Conditions for an energy difference from 2-RDM bounds: the valence electrons of beryllium dihydride with its Be–H3 bond stretched to 3.30 Å

Beryllium dihydride (BeH₂, SMILES [BeH2]), with its Be–H3 bond stretched from 1.28 to 3.30 Å. It lies along z. Bond lengths in Å: Be–H2 1.28. We keep 4 electrons in 7 localized RHF/cc-pVDZ orbitals, and freeze the other 2. Filled in the mean field: 1 = σ(Be–H2), 2 = σ(Be–H3). Empty: 3 = σ*(Be–H3), 4 = px(Be), 5 = py(Be), 6 = σ*(Be–H2), 7 = outer σ(Be–H3). Outer orbitals lie beyond the valence shells.

H = Σ h_pq E_pq + ½ Σ (pq|rs)(E_pq E_rs − δ_qr E_ps), where E_pq = a_p†a_q + b_p†b_q, and a and b annihilate up and down electrons. Our bounds are for this finite model, defined by these rounded integrals, with h_pq = h_qp, (pq|rs) = (qp|rs) = (rs|pq) and all others zero. Repulsion integrals under 8 were replaced by their mean field. All energies are in millihartree.
h11 = −1446, h22 = −978, h33 = −959, h44 = −979, h55 = −979, h66 = −750, h77 = −299, h12 = 8, h13 = 10, h16 = 72, h17 = 10, h23 = −45, h26 = −31, h27 = 97, h36 = −111, h37 = 62, h67 = 25
(11|11) = 569, (11|22) = 167, (11|33) = 220, (11|44) = 334, (11|55) = 334, (11|66) = 518, (11|77) = 152, (22|22) = 364, (22|33) = 344, (22|44) = 207, (22|55) = 207, (22|66) = 177, (22|77) = 372, (33|33) = 377, (33|44) = 274, (33|55) = 274, (33|66) = 231, (33|77) = 341, (44|44) = 365, (44|55) = 327, (44|66) = 327, (44|77) = 179, (55|55) = 365, (55|66) = 327, (55|77) = 179, (66|66) = 510, (66|77) = 159, (77|77) = 427
(14|14) = 33, (15|15) = 33, (16|16) = 119, (23|23) = 134, (24|24) = 14, (25|25) = 14, (26|26) = 8, (27|27) = 64, (34|34) = 26, (35|35) = 26, (37|37) = 89, (45|45) = 19, (46|46) = 32, (56|56) = 32
(11|12) = −22, (11|13) = −34, (11|16) = −100, (11|17) = −10, (11|23) = 62, (11|26) = 35, (11|27) = −18, (11|37) = −38, (11|67) = 28, (22|13) = 12, (22|16) = 14, (22|23) = −78, (22|26) = −22, (22|27) = −61, (22|37) = 75, (33|13) = 14, (33|16) = 23, (33|23) = −15, (33|26) = −18, (33|27) = −72, (33|36) = −14, (33|37) = 38, (44|16) = 30, (44|17) = −8, (44|23) = 79, (44|26) = 11, (44|27) = −24, (44|37) = −44, (55|16) = 30, (55|17) = −8, (55|23) = 79, (55|26) = 11, (55|27) = −24, (55|37) = −44, (66|12) = −18, (66|13) = −23, (66|16) = −108, (66|17) = −14, (66|23) = 63, (66|26) = 33, (66|27) = −18, (66|37) = −37, (66|67) = 27, (77|13) = 10, (77|16) = 9, (77|23) = −125, (77|26) = −20, (77|27) = −90, (77|37) = 118
(12|16) = 17, (13|16) = 13, (14|24) = 13, (14|34) = 15, (14|46) = 30, (15|25) = 13, (15|35) = 15, (15|56) = 30, (16|23) = 9, (16|26) = −13, (16|67) = −16, (23|27) = 41, (23|36) = −11, (23|37) = −95, (24|34) = 18, (24|46) = 13, (25|35) = 18, (25|56) = 13, (27|37) = −53, (34|46) = 15, (34|47) = −9, (35|56) = 15, (35|57) = −9

Let Δ be the energy of the lowest doublet with 5 electrons less that of the lowest singlet with 4, which is the energy of attaching an electron within these orbitals. The difference of two lower bounds only estimates Δ. A rigorous window takes each lower bound against the other state's upper bound, so its width is the sum of the two gaps. Which conditions narrow it? The variational 2-RDM (two-electron reduced density matrix) lower bound, or bootstrap, is a semidefinite program. Its unknowns are the one- and two-body moments (expectation values), and it minimizes ⟨H⟩ under conditions that the true state meets. The moments that it finds, the minimizer, need not be those of any state. They can be taken real, and averaged over spin rotations and the changes of orbitals' signs that leave H unchanged. For an open shell, averaging over rotations makes the program smaller but the bound weaker. We start with the sum rules ⟨N⟩ = 4, ⟨E_pq N⟩ = 4⟨E_pq⟩ and ⟨S²⟩ = 0 for the singlet, or ⟨N⟩ = 5, ⟨E_pq N⟩ = 5⟨E_pq⟩ and ⟨S²⟩ = ¾ for the doublet, and with ⟨O†O⟩ ≥ 0 for every O that removes two electrons (the P condition), adds two (Q) or moves one (G). At each step we try further conditions, going on to larger ones, up to a limit, if none gains much. We shortlist them by their results, and from that list keep for both states the cheapest that narrows the window at least three quarters as much as the best. Where a cost differs between the states we give the larger.

For orbital 1, say, α1 = a1†a1, β1 = b1†b1, α1′ = 1 − α1, n1 = E11, m1 = 2 − n1, S1 is its spin, and s1 projects on single occupation. Numbers are computed in floating point unless they are called proved. Proved bounds are rounded outwards. Unproved energies and gains can be off by 1 in their last digit, as we round them so that they add up. Working uses the printed numbers, an expectation value given without working uses the unrounded moments, and a 0 may be a small number rounded.

The upper bounds come from trial states. Their main configurations are given as the number of electrons in each orbital, with their weights rounded down.
With 4 electrons, the lowest singlet eigenvector is at −3343.230, with 2200000 67.1%, 2020000 23.3%, 2110000 3.5%, 2010010 1.5%, 2100001 1.2%, 0200020 0.51%.
With 5 electrons, the lowest doublet eigenvector is at −3303.026, with 2210000 85.7%, 2200010 6.6%, 2200001 2.0%, 2110001 1.1%, 0210020 0.56%, 2020001 0.40%.
They put Δ at 40.204.

Step 1. P, Q and G leave gaps of 2.154 and 10.085. So the difference of the two lower bounds has an error of −7.931, and the window on Δ has width 12.239.

We look at the singlet. We show a few of the moments, rounded, in units of 10⁻⁴. We mostly pick ones that differ a lot from the trial state's, or that a test below depends on.
moment | meaning | trial state | minimizer
m1m2 | holes in σ(Be–H2) times holes in σ(Be–H3) | 289 | 553
n4n6 | electrons in px(Be) times electrons in σ*(Be–H2) | 7 | 89
n5n6 | electrons in py(Be) times electrons in σ*(Be–H2) | 7 | 89
S2·S4 | spin correlation of σ(Be–H3) and px(Be) | 0 | −25
S2·S5 | spin correlation of σ(Be–H3) and py(Be) | 0 | −25
E41² | a pair from σ(Be–H2) to px(Be) | −717 | −978
E61² | a pair from σ(Be–H2) to σ*(Be–H2) | −1646 | −1766
Against the trial state, the minimizer changes the terms of H that move no electrons by +3.13. Among the others, it saves most on moving a pair from σ(Be–H2) to σ*(Be–H2) (−1.43), then a pair from σ(Be–H2) to px(Be) (−0.86), then a pair from σ(Be–H2) to py(Be) (−0.86).

To find the numbered tests, we scan thousands of simple inequalities at the minimizer, and pick a few that it breaks, favouring short ones with a large estimated gain.

(1) X = α2′ + β4 + β5 − α4 − α5 takes integer values, so X(X − 1) ≥ 0.
⟨½X(X − 1)⟩ = ⟨α4 + α5 − α2′α4 + α2′β4 − α2′α5 + α2′β5 − α4β4 + α4α5 − β4α5 − α4β5 + β4β5 − α5β5⟩ = 79 + 79 − 68 + 52 − 68 + 52 − 73 + 4 − 2 − 2 + 4 − 73 = −16, which is impossible. The trial state gives 0.

We look at the doublet.
moment | meaning | trial state | minimizer
n4 | electrons in px(Be) | 237 | 642
n5 | electrons in py(Be) | 237 | 642
m1m2 | holes in σ(Be–H2) times holes in σ(Be–H3) | 49 | 573
m1n4 | holes in σ(Be–H2) times electrons in px(Be) | 164 | 450
E32² | a pair from σ(Be–H3) to σ*(Be–H3) | −369 | −1071
Against the trial state, the minimizer changes the terms of H that move no electrons by +7.02. Among the others, it saves most on moving a pair from σ(Be–H3) to σ*(Be–H3) (−9.40), then a pair from σ(Be–H2) to σ*(Be–H2) (−6.08).

(2) X = β4 + β5 + α6 − α1′ takes integer values, so X(X − 1) ≥ 0.
⟨½X(X − 1)⟩ = ⟨α1′ − α1′β4 − α1′β5 − α1′α6 + β4β5 + β4α6 + β5α6⟩ = 207 − 118 − 118 − 140 + 0 + 35 + 35 = −99, which is impossible. The trial state gives 4.3.

Erdahl's T2 condition is ⟨O†O + OO†⟩ ≥ 0 for any sum O of products of a creator followed by two annihilators. The three-body terms cancel.
(3) This tests the amplitude for moving an electron from σ(Be–H2) to σ(Be–H3) with the T2 operators u = b1†a1a6, v = b2†a1a6 and w = b3†a1a6, writing (u,v) for ⟨u†v + vu†⟩.
(u,u) = ⟨α1β1′α6 + α1′β1α6′⟩ = ⟨α1′ − α1′β1′ − α1′α6 + β1′α6⟩ = 207 − 182 − 140 + 139 = 24
(v,v) = ⟨α1β2′α6 + α1′β2α6′⟩ = ⟨α1′ − α1′β2′ − α1′α6 + β2′α6⟩ = 207 − 141 − 140 + 80 = 6
(w,w) = ⟨α1β3′α6 + α1′β3α6′⟩ = ⟨α6 + α1′β3 − α1′α6 − β3α6⟩ = 480 + 49 − 140 − 67 = 322
(u,v) = ⟨b2†b1α1′ − b2†b1α6⟩ = −16 − 12 = −28
(u,w) = ⟨b3†b1α1′ − b3†b1α6⟩ = −12 − 52 = −64
(v,w) = ⟨b3†b2α1′ − b3†b2α6⟩ = −5 − 44 = −49
For O = 3u + 3v + w, (O,O) = 9(24) + 9(6) + 322 + 18(−28) + 6(−64) + 6(−49) = −590, which is impossible. The trial state gives 968.

T1 is like T2, but for products of three annihilators. Braces limit O to some orbitals. Three sets in braces give the orbitals for each of O's three factors. Doublet or quartet limits O to that spin. We can ask that a few orbitals have a positive reduced density matrix, with only the electron numbers and spins that the other orbitals can complete. Its higher moments are new unknowns, shared with any other condition on those orbitals.
A condition's cost is its number of Lagrange multipliers: one for an equation or inequality, and r(r + 1)/2 for each spin block with r rows, which makes 3724 for P, Q and G. Its gain is the rise in the bound when we add it and solve again.
To search for good orbitals for a type of condition, we estimate the gains of many choices for one state, solve with up to three of the most promising, and list the best for that state. Other candidates may just take the orbitals of a numbered test. In all we solve with 13 conditions, and list 9.
condition | cost | singlet's gain | doublet's gain | error | width
(1) alone | 1 | 0.213 | 0.000 | −8.144 | 12.026
(2) alone | 1 | 0.000 | 1.016 | −6.915 | 11.223
(3) with any coefficients | 6 | 0.000 | 0.261 | −7.670 | 11.978
(1) for every choice of orbitals | 105 | 0.213 | 0.000 | −8.144 | 12.026
T1 on {1,2}{3,4,5}{3,4,5} | 192 | 0.000 | 0.505 | −7.426 | 11.734
doublet T2 on {1,2,3}†{1,2}{1,6} | 231 | 0.037 | 0.381 | −7.587 | 11.821
doublet T2 on {1,2,3}†{1}{1,2,3,6} | 231 | 0.033 | 0.695 | −7.269 | 11.511
density matrices of {1,2,3}, {2,3,6} and {2,3,7} | 312 | 0.753 | 3.056 | −5.628 | 8.430
T2 on {2,3,7} | 423 | 0.000 | 0.519 | −7.412 | 11.720
We keep the density matrices of {1,2,3}, {2,3,6} and {2,3,7}, and the gaps become 1.401 and 7.029.

Step 2. The doublet has the larger gap.
moment | meaning | trial state | minimizer
n4 | electrons in px(Be) | 237 | 481
s3 | σ*(Be–H3) singly occupied | 8899 | 8444
m1m2 | holes in σ(Be–H2) times holes in σ(Be–H3) | 49 | 463
m1n4 | holes in σ(Be–H2) times electrons in px(Be) | 164 | 396
E61² | a pair from σ(Be–H2) to σ*(Be–H2) | −1475 | −1883

The negative eigenvalues of the whole T1 matrix, over spin orbitals, add up to −590 in those units, with most weight on products of the orbitals 136 (15%), 146 (10%), 156 (10%) and 236 (7%). Those of T2 add up to −4045, led by 2†16 (7%), 1†14 (5%), 1†15 (5%) and 4†16 (4%).

(4) X = α4 + α5 + β6 − α1′ takes integer values, so X(X − 1) ≥ 0.
⟨½X(X − 1)⟩ = ⟨α1′ − α1′α4 − α1′α5 − α1′β6 + α4α5 + α4β6 + α5β6⟩ = 196 − 98 − 98 − 131 + 17 + 37 + 37 = −40, which is impossible. The trial state gives 8.1. Mixing in 40/48.1 ≈ 83% of the trial state would repair it, so alone it can close at most that much of the gap.

(5) This tests the amplitude for moving an electron from σ(Be–H2) to σ(Be–H3) with the T2 operators u = b2†a1a6, v = b1†a1a6 and w = b3†a1a2.
(u,u) = ⟨α1β2′α6 + α1′β2α6′⟩ = ⟨α1′ − α1′β2′ − α1′α6 + β2′α6⟩ = 196 − 120 − 134 + 61 = 3
(v,v) = ⟨α1β1′α6 + α1′β1α6′⟩ = ⟨α1′ − α1′β1′ − α1′α6 + β1′α6⟩ = 196 − 163 − 134 + 131 = 30
(w,w) = ⟨α1α2β3′ + α1′α2′β3⟩ = ⟨1 − α1′ − α2′ − β3 + α1′α2′ + α1′β3 + α2′β3⟩ = 10000 − 196 − 338 − 4350 + 111 + 47 + 186 = 5460
(u,v) = ⟨b2†b1α1′ − b2†b1α6⟩ = −18 − 12 = −30
(u,w) = ⟨−a6†b3†b2a2⟩ = −270
(v,w) = ⟨−a6†b3†b1a2⟩ = 21
For O = 18u + 10v + w, (O,O) = 324(3) + 100(30) + 5460 + 360(−30) + 36(−270) + 20(21) = −10668, which is impossible. The trial state gives 23676.

T2′ extends T2 by letting each of its two squares add its own single annihilators, on any of the same orbitals, to O.
We solve with 12 conditions, and list 7.
condition | cost | singlet's gain | doublet's gain | error | width
(4) alone | 1 | 0.000 | 0.313 | −5.315 | 8.117
(5) with any coefficients | 6 | 0.000 | 0.160 | −5.468 | 8.270
T2 on {1,2,3}†{1}{2,6} | 99 | 0.007 | 0.358 | −5.277 | 8.065
density matrices of {1,2,6} and {1,3,6} | 208 | 0.446 | 1.994 | −4.080 | 5.990
T2 on {1,2,3,4}†{1}{1,2,3,4,6} | 802 | 0.012 | 0.662 | −4.978 | 7.756
T1 on {1,4}{1,3,5}{2,4,5,6} | 808 | 0.000 | 0.448 | −5.180 | 7.982
T2′ on {1,2,3,7}†{1,6}{3,6} | 819 | 0.000 | 0.569 | −5.059 | 7.861
We keep the density matrices of {1,2,6} and {1,3,6}, and the gaps become 0.955 and 5.035.

Step 3. The doublet has the larger gap.
moment | meaning | trial state | minimizer
n4 | electrons in px(Be) | 237 | 436
s3 | σ*(Be–H3) singly occupied | 8899 | 8562
m2n4 | holes in σ(Be–H3) times electrons in px(Be) | 173 | 354
m2n5 | holes in σ(Be–H3) times electrons in py(Be) | 173 | 354
E32² | a pair from σ(Be–H3) to σ*(Be–H3) | −369 | −624

(6) X = α3 + β4 + β5 + α7 − α2′ takes integer values, so X(X − 1) ≥ 0.
⟨½X(X − 1)⟩ = ⟨α2′ − α2′α3 − α2′β4 − α2′β5 − α2′α7 + α3β4 + α3β5 + α3α7 + β4β5 + β4α7 + β5α7⟩ = 313 − 203 − 100 − 100 − 82 + 32 + 32 + 35 + 23 + 1 + 1 = −48, which is impossible. The trial state gives 17.9. So alone it can close at most 48/65.9 ≈ 73% of the gap.

We solve with 36 conditions, and list 10. From a long list like this one we also drop some at random, but never the best of all for that state.
condition | cost | singlet's gain | doublet's gain | error | width
(6) alone | 1 | 0.000 | 0.193 | −3.887 | 5.797
doublet T2 on {4,5}†{1,2}{4,5} | 136 | 0.016 | 0.075 | −4.021 | 5.899
T1 on {3,7}{1,2,7}{2,3,5,6} | 808 | 0.003 | 0.245 | −3.838 | 5.742
density matrix of {1,2,3,6} | 847 | 0.592 | 2.153 | −2.519 | 3.245
doublet T2 on {4,5}†{1,4,5,6}{2,3,4,5} | 1596 | 0.278 | 0.094 | −4.264 | 5.618
quartet T2 on {1,2,3,6,7}†{1,3,5,6,7}{2,3,5,6,7} | 2850 | 0.757 | 0.606 | −4.231 | 4.627
doublet T2 on {1,2,3,6,7}†{1,5,6}{1,2,3,5} | 5050 | 0.068 | 0.148 | −4.000 | 5.774
all of T1 | 6958 | 0.419 | 0.928 | −3.571 | 4.643
quartet T2 on {1,2,3,4,5,6}†{1,3,4,5,6,7}{2,3,4,5,6,7} | 8001 | 0.758 | 0.628 | −4.210 | 4.604
T2 on {1,2,3,6,7} | 9150 | 0.806 | 1.293 | −3.593 | 3.891
We keep the density matrix of {1,2,3,6}, and the gaps become 0.363 and 2.882.

Step 4. The doublet has the larger gap.
moment | meaning | trial state | minimizer
s3 | σ*(Be–H3) singly occupied | 8899 | 8624
m1m2 | holes in σ(Be–H2) times holes in σ(Be–H3) | 49 | 298
m1n4 | holes in σ(Be–H2) times electrons in px(Be) | 164 | 292
m1n5 | holes in σ(Be–H2) times electrons in py(Be) | 164 | 292
E32² | a pair from σ(Be–H3) to σ*(Be–H3) | −369 | −563

(7) X = α4 + β5 + β6 − α1′ takes integer values, so X(X − 1) ≥ 0.
⟨½X(X − 1)⟩ = ⟨α1′ − α1′α4 − α1′β5 − α1′β6 + α4β5 + α4β6 + β5β6⟩ = 188 − 71 − 75 − 92 + 11 + 9 + 11 = −19, which is impossible. The trial state gives 8.1. So alone it can close at most 19/27.1 ≈ 70% of the gap.

condition | cost | singlet's gain | doublet's gain | error | width
(7) alone | 1 | 0.000 | 0.056 | −2.463 | 3.189
density matrices of {1,2,4,5} and {2,3,4,5} | 1694 | 0.113 | 0.494 | −2.138 | 2.638
T2′ on {1,2,4,5,6}†{1,2,3,4,5}{1,2,3,4,5} | 10728 | 0.142 | 0.498 | −2.163 | 2.605
T2 on {1,2,4,5}†{1,2,3,4,5,6}{1,2,3,4,5,6} | 12270 | 0.166 | 0.158 | −2.527 | 2.921
doublet T2 on {1,2,3,4,5}†{1,2,4,5}{1,2,3,4,5,6} | 12880 | 0.132 | 0.186 | −2.465 | 2.927
We keep the density matrices of {1,2,4,5} and {2,3,4,5}, and the gaps become 0.250 and 2.388.

Step 5. The doublet has the larger gap.
moment | meaning | trial state | minimizer
n4 | electrons in px(Be) | 237 | 343
m1m2 | holes in σ(Be–H2) times holes in σ(Be–H3) | 49 | 236
m1n4 | holes in σ(Be–H2) times electrons in px(Be) | 164 | 249
m1n5 | holes in σ(Be–H2) times electrons in py(Be) | 164 | 249
E32² | a pair from σ(Be–H3) to σ*(Be–H3) | −369 | −485

(8) X = α4 + β5 + α6 − α1′ takes integer values, so X(X − 1) ≥ 0.
⟨½X(X − 1)⟩ = ⟨α1′ − α1′α4 − α1′β5 − α1′α6 + α4β5 + α4α6 + β5α6⟩ = 179 − 62 − 62 − 96 + 6 + 13 + 11 = −11, which is impossible. The trial state gives 4.3. So alone it can close at most 11/15.3 ≈ 72% of the gap.

We solve with 7 conditions, and list 6.
condition | cost | singlet's gain | doublet's gain | error | width
(8) alone | 1 | 0.000 | 0.043 | −2.095 | 2.595
density matrices of {1,2,7}, {1,3,4}, {3,4,6} and {3,5,6} | 416 | 0.003 | 0.040 | −2.101 | 2.595
density matrix of {1,4,5,6} | 847 | 0.053 | 0.552 | −1.639 | 2.033
doublet T2 on {4,5}†{1,2,4,5}{3,4,5,6} | 1596 | 0.047 | 0.061 | −2.124 | 2.530
all of T1 | 6958 | 0.136 | 0.425 | −1.849 | 2.077
T2 on {3,4,6,7}†{1,2,3,4,7}{1,2,3,4,6,7} | 11700 | 0.006 | 0.057 | −2.087 | 2.575
We keep the density matrix of {1,4,5,6}, and the gaps become 0.197 and 1.836.

Step 6. The doublet has the larger gap.
moment | meaning | trial state | minimizer
n4 | electrons in px(Be) | 237 | 308
s3 | σ*(Be–H3) singly occupied | 8899 | 8786
m1m2 | holes in σ(Be–H2) times holes in σ(Be–H3) | 49 | 182
E32² | a pair from σ(Be–H3) to σ*(Be–H3) | −369 | −460
E61² | a pair from σ(Be–H2) to σ*(Be–H2) | −1475 | −1543

We solve with 6 conditions, and list 4.
condition | cost | singlet's gain | doublet's gain | error | width
doublet T2 on {4,5}†{4,5,6}{1,2,3,4,5} | 1378 | 0.026 | 0.018 | −1.647 | 1.989
T2′ on {1,2,3,6,7}†{2,3,6}{2,3,7} | 3705 | 0.031 | 0.060 | −1.610 | 1.942
all of T1 | 6958 | 0.088 | 0.368 | −1.359 | 1.577
T2 on {2,3,4,6,7}†{1,2,3,6}{3,4,6,7} | 12015 | 0.028 | 0.032 | −1.635 | 1.973
We keep all of T1, and the gaps become 0.109 and 1.468.

For comparison, P, Q and G would leave 1.013 and 6.481 with all of T1 at a cost of 6958, or 0.013 and 0.599 with all of T2′ at a cost of 74781.

For the member of the multiplet with Sz = S, which S₊ annihilates, instead of the average over rotations, P, Q and G alone would cost 10675 and leave an energy gap of 4.693 for the doublet.

For the conditions that we kept, the Lagrange multipliers write H as a constant plus terms with nonnegative expectation values (a sum-of-squares certificate, too long to print). Rounding them and the trial states, checking in exact arithmetic and rounding the result outwards proves −3343.340 ≤ E(singlet) ≤ −3343.230 and −3304.494 ≤ E(doublet) ≤ −3303.025.
So 38.736 ≤ Δ ≤ 40.315.